Barta's bound for the Heisenberg model on a 7-site fragment of the simple cubic lattice

For 7 spins 1/2, H = Σ Sᵢ·Sⱼ over 7 bonds: 1–3, 2–4, 2–6, 3–4, 4–5, 4–7, 6–7. Bound the lowest energy E with total Sᶻ = 1/2, and the step from E to the lowest energy with Sᶻ = 3/2.

Bounds are rounded outwards (lower ones down, upper ones up) unless marked “about”. Errors and the step's range come from the printed bounds.

Rotating the sublattice {1,4,6} by π about z (Marshall) makes every exchange element −1/2, so E ≥ min Hψ/ψ for any ψ > 0 on the 35 configurations with 3 spins down. By Lieb–Mattis the ground state has spin (4 − 3)/2 = 1/2, so E is its energy. If a counts antiparallel bonds, ψ = 1 has Hψ/ψ = 1.75 − a. As a is at most 7 and averages 7×2×3×4/(7×6) = 4, −5.25 ≤ E ≤ −2.250.

Take ψ = tᵃ with t = 1.34. Exchanging an antiparallel bond's spins adds −½t^(the change in a) to the diagonal energy. The worst configuration at each a:
a | configurations | down spins of the worst | Hψ/ψ
7 | 1 | {1,4,6} | −1.75 − ½(t⁻¹ + 2t⁻² + t⁻³ + 3t⁻⁴) ≥ −3.354
6 | 2 | {3,4,6} | −1.25 − ½(t + t⁻¹ + 4t⁻²) ≥ −3.407
5 | 8 | {3,5,6} | −0.75 − ½(t + 3 + t⁻¹) ≥ −3.294
4 | 11 | {2,3,4} | −0.25 − ½(2t² + 2t) ≥ −3.386
3 | 11 | {1,2,6} | 0.25 − ½(t⁴ + t² + t) ≥ −2.930
2 | 2 | {2,6,7} | 0.75 − ½(2t²) ≥ −1.046
So E ≥ −3.407. Raising t worsens the row a = 4, and lowering it a = 6. Numerically, those values of a hold 17% and 22% of the true state's weight.

For comparison, H is the sum of the stars of 1, 2 and 4 bonds around {1,4,6}, with the minima −(1 + 2)/4, −(2 + 2)/4 and −(4 + 2)/4, so E ≥ −0.75 − 1 − 1.5 = −3.25.

The eigenvector certifies −3.04755 ≤ E ≤ −3.04754. Barta's and Rayleigh's bounds, each optimized, with parameters counted after symmetry and errors relative to that upper end:
  tᵃ (1 parameter): −3.401 (12%) and −2.854 (6.4%)
  a factor per bond and site (10 parameters): −3.103 (1.8%) and −3.0404 (0.23%)
  + pairs at distance 2 (15 parameters): −3.067 (0.64%) and −3.04704 (0.016%)
  + all pairs (15 parameters): −3.067 (0.64%) and −3.04704 (0.016%)
Rayleigh's best t is about 1.543, and at its unrounded value Barta's bound is about −4.5.

With 2 spins down, such functions give [−2.260353, −2.260352]. So by them alone the step lies between −2.260353 + 3.04704 = 0.786687 and −2.260352 + 3.067 = 0.806648. That sector's eigenvector certifies [−2.260353, −2.260352], and the two eigenvectors narrow the difference to [0.787187, 0.787198].